Casimir bounds for Cr₈Ni₂ as a 10-site fragment of the face-centred cubic lattice

Sites 1, 2, 4, 5, 6, 7, 9, 10 are Cr³⁺ (s = 3/2); sites 3, 8 are Ni²⁺ (s = 1). H = Σ J Sᵢ·Sⱼ over 18 bonds (model values, cm⁻¹):
J = 20 on 2–4, 5–6, 5–9, 6–9
J = 16 on 2–3, 3–5, 3–6, 4–8, 5–8, 8–9
J = 8 on 2–5, 2–6, 4–5, 4–9, 6–10, 9–10
J = −4 on 1–3, 7–8
Bound E₀, the lowest of its 589,824 energies, by splitting H into solvable pieces.

Bounds are rounded outwards (lower ones down, upper ones up). Gaps, the slack and its shares come from the printed numbers.

If H is a sum of pieces, E₀ is at least the sum of their lowest eigenvalues. S(A) sums the spins on the sites A, so S(A)² = Σ s(s+1) + 2Σ Sᵢ·Sⱼ. Two such spins of sizes a and b, coupled to c (written a ⊗ b → c), have S(A)·S(B) = [c(c+1) − a(a+1) − b(b+1)]/2. Images are under (1 7)(2 4)(3 8)(6 9).

Minimizing each bond, E₀ ≥ −2×4×1×(3/2) − 6×16×1×(3/2 + 1) − 4×20×(3/2)×(3/2 + 1) − 6×8×(3/2)×(3/2 + 1) = −732. That would need S₅·S(2,3,4,6,8,9) = −4×3.75 − 2×2.5 = −20, below its minimum −13.5.

A star is a site with some of its neighbours. A linear program shares the couplings among stars:
  5 S₅·S(2,3,6,8,9) ≥ −5×(3/2)×(13/2 + 1) = −56.25; likewise S₅·S(3,4,6,8,9)
  8 S₆·S(2,3,5,9,10) ≥ −8×(3/2)×(7 + 1) = −96; likewise S₉·S(4,5,6,8,10)
  3 S₂·S(3,4,5) ≥ −3×(3/2)×(4 + 1) = −22.5; likewise S₄·S(2,5,8)
  6 S₃·S(2,5,6) ≥ −6×1×(9/2 + 1) = −33; likewise S₈·S(4,5,9)
  2 S₆·S(3,5,9) ≥ −2×(3/2)×(4 + 1) = −15; likewise S₉·S(5,6,8)
  7 S₂·S(3,4) ≥ −7×(3/2)×(5/2 + 1) = −36.75; likewise S₄·S(2,8)
  −4 S₁·S₃ ≥ −4×(3/2)×1 = −6; likewise S₇·S₈
Pairs in several pieces get their full J: 7 + 6 + 3 = 16 on 2–3; 2×7 + 2×3 = 20 on 2–4; 5 + 3 = 8 on 2–5; 6 + 2×5 = 16 on 3–5; 8 + 6 + 2 = 16 on 3–6; 8 + 2×5 + 2 = 20 on 5–6; 2×8 + 2×2 = 20 on 6–9 (and pairs equivalent by symmetry). So E₀ ≥ −2×56.25 − 2×96 − 2×22.5 − 2×33 − 2×15 − 2×36.75 − 2×6 = −531. No weights do better: ⟨Sᵢ·Sⱼ⟩ = 1.5 on 1–3, 7–8; −2.5 on 2–3, 4–8; −2.75 on 2–4; −2.25 on 2–5, 2–6, 4–5, 4–9, 6–10, 9–10; −1.5 on 3–5, 3–6, 5–8, 8–9; −3 on 5–6, 5–9, 6–9 obeys all such inequalities at this energy. But it makes S(2,3,5,6)² = 13.25 + 2×(−2.5 − 2×2.25 − 2×1.5 − 3) = −12.75, below its minimum 0.75.

Adding triangles and tetrahedra:
  4 S(2,3,5,6)² ≥ 4×(1/2)×(3/2) = 3; likewise S(4,5,8,9)²
  8 S₂·S(3,4) ≥ −8×(3/2)×(5/2 + 1) = −42; likewise S₄·S(2,8)
  (8/3) S(3,5,6)² ≥ 0; likewise S(5,8,9)²
  (8/3) S₅·S(3,8) ≥ −(8/3)×(3/2)×(2 + 1) = −12
  (10/3) S(5,6,9)² ≥ (10/3)×(1/2)×(3/2) = 5/2
  (8/3) S₆·S(3,9) ≥ −(8/3)×(3/2)×(5/2 + 1) = −14; likewise S₉·S(6,8)
  4 S(6,9,10)² ≥ 4×(1/2)×(3/2) = 3
  −4 S₁·S₃ ≥ −4×(3/2)×1 = −6; likewise S₇·S₈
  4 S₂·S₄ ≥ −4×(3/2)×(3/2 + 1) = −15
Pairs in several pieces get their full J: 2×8 = 16 on 2–3; 2×8 + 4 = 20 on 2–4; 8 + 16/3 + 8/3 = 16 on 3–5, 3–6; 8 + 20/3 + 16/3 = 20 on 5–6; 8 + 20/3 + 2×8/3 = 20 on 6–9 (and pairs equivalent by symmetry). Subtract the squares' s(s+1) terms, (170/3)×(15/4) + (40/3)×2 = 1435/6. So E₀ ≥ 2×3 − 2×42 − 12 + 5/2 − 2×14 + 3 − 2×6 − 15 − 1435/6 = −1136/3. Bicliques such as S(2,5)·S(3,4,6) gain nothing.

S(A)², S(B)² and S(A)·S(B) commute, so mixed pieces are solvable too, bonded or not:
  2.7 S₂·S(3,4,5,6) + 0.6 S(3,4,5,6)² is least at 3/2 ⊗ 5/2 → 1: 2.7×(−5.25) + 0.6×8.75 = −8.925 [2 images]
  −1.2 S₂·S(5,8,9) + 0.75 S(5,8,9)² is least at 3/2 ⊗ 1 → 5/2: −1.2×1.5 + 0.75×2 = −0.3 [2 images]
  13.3 S₃·S(2,5,6) + 2.65 S(2,5,6)² is least at 1 ⊗ 5/2 → 3/2: 13.3×(−3.5) + 2.65×8.75 = −23.3625 [2 images]
  8 S(5,10)·S(6,9) + 8 S(6,9)² is least at 3 ⊗ 2 → 1: 8×(−8) + 8×6 = −16
  2 S(5,6,9)² ≥ 2×(1/2)×(3/2) = 1.5
  −4 S₁·S₃ ≥ −4×(3/2)×1 = −6; likewise S₇·S₈
  14.6 S₂·S₄ ≥ −14.6×(3/2)×(3/2 + 1) = −54.75
Pairs in several pieces get their full J: 13.3 + 2.7 = 16 on 2–3; 14.6 + 2×2.7 = 20 on 2–4; 5.3 + 2.7 + 1.2 − 1.2 = 8 on 2–5; 5.3 + 2.7 = 8 on 2–6; 1.2 − 1.2 = 0 on 2–8, 2–9; 13.3 + 1.5 + 1.2 = 16 on 3–5, 3–6; 8 + 5.3 + 4 + 1.5 + 1.2 = 20 on 5–6; 16 + 4 = 20 on 6–9 (and pairs equivalent by symmetry). Subtract the squares' s(s+1) terms, 44.5×3.75 + 2.7×2 = 172.275. So E₀ ≥ −2×8.925 − 2×0.3 − 2×23.3625 − 16 + 1.5 − 2×6 − 54.75 − 172.275 = −318.7.

Any state's mean energy bounds E₀ from above. A collinear state with 4, 5, 6 down frustrates 2–3, 4–5, 5–6, 8–9, 9–10 and gives −3×45 − 4×24 − 4×18 − 2×6 + 2×18 + 2×24 + 45 = −186. In a coupled state Sᵢ acts as gᵢS(A) (projection theorem), with g = 1 at first. Joining A to B adds the energy K times the product S(A)·S(B), where K = Σ J gᵢgⱼ over the bonds between them:
  Align S(2,8) to 5/2: g = 2/5 for s = 1 and 3/5 for s = 3/2.
  Align S(5,10) to 3: g = 1/2.
  S(5,10) with S₆, 3 ⊗ 3/2 → 5/2: product (8.75 − 12 − 3.75)/2 = −3.5, K = 20×(1/2) + 8×(1/2) = 14, energy −49; g scales by (12 − 3.5)/8.75 = 34/35 and 1/35.
  S(5,6,10) with S₉, 5/2 ⊗ 3/2 → 1: product (2 − 8.75 − 3.75)/2 = −5.25, K = 20×(17/35) + 20×(1/35) + 8×(17/35) = 496/35, energy −74.4; g scales by (8.75 − 5.25)/2 = 7/4 and −3/4.
  S(2,8) with S₄, 5/2 ⊗ 3/2 → 1: product (2 − 8.75 − 3.75)/2 = −5.25, K = 20×(3/5) + 16×(2/5) = 18.4, energy −96.6; g scales by (8.75 − 5.25)/2 = 7/4 and −3/4.
  S(2,4,8) with S(5,6,9,10), 1 ⊗ 1 → 2: product (6 − 2 − 2)/2 = 1, K = 8×(17/20)×(21/20) + 8×(1/20)×(21/20) + 8×(−3/4)×(17/20) + 8×(−3/4)×(−3/4) + 16×(7/10)×(17/20) + 16×(−3/4)×(7/10) = 8.08, energy 8.08; g scales by 1/2 and 1/2.
  S(2,4,5,6,8,9,10) with S₃, 2 ⊗ 1 → 1: product (2 − 6 − 2)/2 = −3, K = 16×(21/40) + 16×(17/40) + 16×(1/40) = 15.6, energy −46.8; g scales by (6 − 3)/2 = 3/2 and −1/2.
  S(2…6,8,9,10) with S₇, 1 ⊗ 3/2 → 5/2: product (8.75 − 2 − 3.75)/2 = 1.5, K = −4×(21/40) = −2.1, energy −3.15; g scales by (2 + 1.5)/8.75 = 2/5 and 3/5.
  S₁ with S(2…10), 3/2 ⊗ 5/2 → 1: product (2 − 3.75 − 8.75)/2 = −5.25, K = −4×(−1/5) = 0.8, energy −4.2.
So E₀ ≤ −49 − 74.4 − 96.6 + 8.08 − 46.8 − 3.15 − 4.2 = −266.07, with S = 1.

method | certified E₀ | relative gap to −285.77
18 bonds | ≥ −732.00 | 156%
+ 154 stars | ≥ −531.00 | 86%
+ 13 triangles and tetrahedra | ≥ −378.67 | 33%
+ 22 bicliques | ≥ −378.67 | 33%
11 pieces as above | ≥ −318.70 | 12%
best mixed pieces found (1 s) | ≥ −313.44 | 9.7%
SDP, ⟨O†O⟩ ≥ 0 for O linear in the spins (25 moments, <0.1 s) | ≥ −363.41 | 27%
SDP, O quadratic (560 moments, 0.4 s) | ≥ −293.14 | 2.6%
collinear | ≤ −186.00 | 35%
coupled | ≤ −266.07 | 6.9%
matrix-product state (80 multiplets kept, S = 1, 3 s) | ≤ −285.77 | 0

Uncertified ⟨Sᵢ·Sⱼ⟩, averaged over images, in the matrix-product state (coupled state in brackets): 1.12 (0.92) on 1–3, −1.48 (−1.84) on 2–3, −3.32 (−3.15) on 2–4, −0.01 (0.13) on 2–5, 0.39 (0.31) on 2–6, −0.69 (−0.34) on 3–5, −0.91 (−0.30) on 3–6, −1.65 (−2.15) on 5–6, −1.46 (−0.15) on 6–9, −1.45 (−2.15) on 6–10. The last split's slack, −285.77 + 318.7 = 32.93, divides among its pieces by how far their means in that state (from unrounded correlations) exceed their minima:
piece | mean | minimum | share with images
13.3 S₃·S(2,5,6) + 2.65 S(2,5,6)² | −17.7 | −23.3625 | 34%
14.6 S₂·S₄ | −48.5 | −54.75 | 19%
2.7 S₂·S(3,4,5,6) + 0.6 S(3,4,5,6)² | −7.0 | −8.925 | 12%
−1.2 S₂·S(5,8,9) + 0.75 S(5,8,9)² | 1.4 | −0.3 | 10%
8 S(5,10)·S(6,9) + 8 S(6,9)² | −12.9 | −16 | 9%
−4 S₁·S₃ | −4.5 | −6 | 9%
2 S(5,6,9)² | 3.5 | 1.5 | 6%
Rounding makes the shares total 99%.